Lowest level of a polyomino of 13 squares with repulsive walls

· · · A ·
B C D E F
G H I J K
· L M · ·

In the union of these 13 unit squares, a particle has the energy ∫|∇ψ|² + ∮αψ², so that ∂ψ/∂n + αψ = 0 on the boundary. Here α = 2 on every wall. Bound the lowest eigenvalue λ, in the continuum. Where is the coarse lower bound's slack?

Bounds are rounded outwards (lower ones down, upper ones up). Gaps come from the printed bounds.

A constant ψ gives λ ≤ (2×18)/13 = 36/13. Along a straight run of squares, the energy per unit probability is at least the lowest level of an interval with the same length and end coefficients.

direction | runs | length | α at the ends | level ≥
along x | A | 1 | 2, 2 | 2.960
along x | BCDEF, GHIJK | 5 | 2, 2 | 0.276
along x | LM | 2 | 2, 2 | 1.159
along y | AEJ, CHL, DIM | 3 | 2, 2 | 0.631
along y | BG, FK | 2 | 2, 2 | 1.159

No square's two runs are cheaper than C's, so slicing gives λ ≥ 0.907.

From above, try a piecewise bilinear ψ with these corner values:

 ·  ·  ·  1  1  ·
 2  6  8  8  6  2
 5 14 19 18 11  4
 2  9 17 10  5  2
 ·  3  6  3  ·  ·

Summed over A to M, ∫|∇ψ|² = (226 + 460 + 624 + 664 + 484 + 264 + 484 + 336 + 282 + 514 + 262 + 640 + 652)/6 = 982 and ∫ψ² = (688 + 1864 + 5280 + 6652 + 4396 + 1320 + 2266 + 7998 + 9348 + 4612 + 1216 + 3070 + 3238)/36 = 1443. The integral of ψ² is 1396/3 where α = 2. So λ ≤ 5738/4329 ≤ 1.326.

Hersch's method gives each shared edge its own number p, and adds p∫ψ² over that edge to the energy on one side and −p∫ψ² on the other, which changes nothing in total. Each square then separates into intervals with these Robin coefficients at their ends (α at walls), and λ is at least the lowest square's level. The table gives each interval's two coefficients and its ground state, with rounded constants and coordinates measured within the square, and adds up the exact levels, each rounded down.

square | x ends: ground state | y ends: ground state | level ≥
A | (2, 2): cos(1.72x − 0.86) | (−1.367, 2): sinh(1.33(1−y) + 0.80) | 2.960 − 1.766 = 1.194
B | (2, −0.532): sin(0.519x + 0.25) | (−0.157, 2): sin(0.961(1−y) + 0.45) | 0.269 + 0.923 = 1.192
C | (0.532, −0.113): cos(0.560x − 0.76) | (−0.185, 2): sin(0.938(1−y) + 0.44) | 0.314 + 0.879 = 1.193
D | (0.113, 0.146): cos(0.503x − 0.22) | (−0.146, 2): sin(0.970(1−y) + 0.45) | 0.253 + 0.940 = 1.193
E | (−0.146, 0.681): cos(0.607x + 0.24) | (−0.069, 1.367): sin(0.908(1−y) + 0.59) | 0.368 + 0.825 = 1.193
F | (−0.681, 2): sinh(0.173(1−x) + 0.087) | (0.045, 2): sin(1.11(1−y) + 0.51) | −0.030 + 1.223 = 1.193
G | (2, −0.753): sinh(0.428x + 0.22) | (2, 0.157): sin(1.17y + 0.53) | −0.184 + 1.376 = 1.192
H | (0.753, −0.088): cos(0.698x − 0.82) | (0.605, 0.185): cos(0.841y − 0.62) | 0.487 + 0.706 = 1.193
I | (0.088, 0.424): cos(0.683x − 0.13) | (0.693, 0.146): cos(0.852y − 0.68) | 0.467 + 0.726 = 1.193
J | (−0.424, 0.618): sinh(0.253(1−x) + 0.43) | (2, 0.069): sin(1.12y + 0.51) | −0.064 + 1.257 = 1.193
K | (−0.618, 2): sin(0.316(1−x) + 0.16) | (2, −0.045): sin(1.05y + 0.48) | 0.099 + 1.093 = 1.192
L | (2, −0.063): sin(1.03x + 0.48) | (2, −0.605): sin(0.355y + 0.18) | 1.067 + 0.125 = 1.192
M | (0.063, 2): sin(1.12(1−x) + 0.51) | (2, −0.693): sinh(0.235y + 0.12) | 1.248 − 0.056 = 1.192

Hence λ ≥ 1.192, set by B, G, K, L and M. Subdividing tightens this. Each row below uses the optimal p on its grid for the lower bound, and Rayleigh–Ritz with piecewise biquadratic functions for the upper one. Graded parts grow as 1:3:5:… from both ends.

parts per side | numbers p | functions | lower | upper | gap/upper | time
1 | 17 | 71 | 1.193 | 1.209 | 1.3% | 9 ms
2 equal | 86 | 245 | 1.2010 | 1.2070 | 0.50% | 30 ms
4 graded | 380 | 905 | 1.2048 | 1.2066 | 0.15% | 50 ms
8 graded | 1592 | 3473 | 1.20599 | 1.20645 | 0.038% | 0.2 s
16 graded | 6512 | 13601 | 1.20632 | 1.20645 | 0.011% | 0.8 s

With undivided squares, the best p makes all 13 levels equal, and their Lagrange multipliers act as probabilities. On the best trial state the 13 inequalities have a total slack of 1.20645 − 1.193 ≈ 0.013. The shares, uncertified, are:

square | multiplier | trial probability | slack
I | 18.1% | 18.1% | 28.3%
H | 15.1% | 15.2% | 14.8%
D | 12.7% | 13.0% | 2.5%
C | 10.0% | 10.3% | 0.3%
J | 9.2% | 9.3% | 8.8%
E | 9.2% | 9.0% | 9.1%
M | 5.9% | 5.7% | 13.3%
L | 5.5% | 5.2% | 4.9%
G | 4.2% | 4.2% | 7.1%
B | 3.5% | 3.5% | 0.4%
F | 2.7% | 2.7% | 0.6%
K | 2.6% | 2.6% | 0.2%
A | 1.3% | 1.2% | 9.7%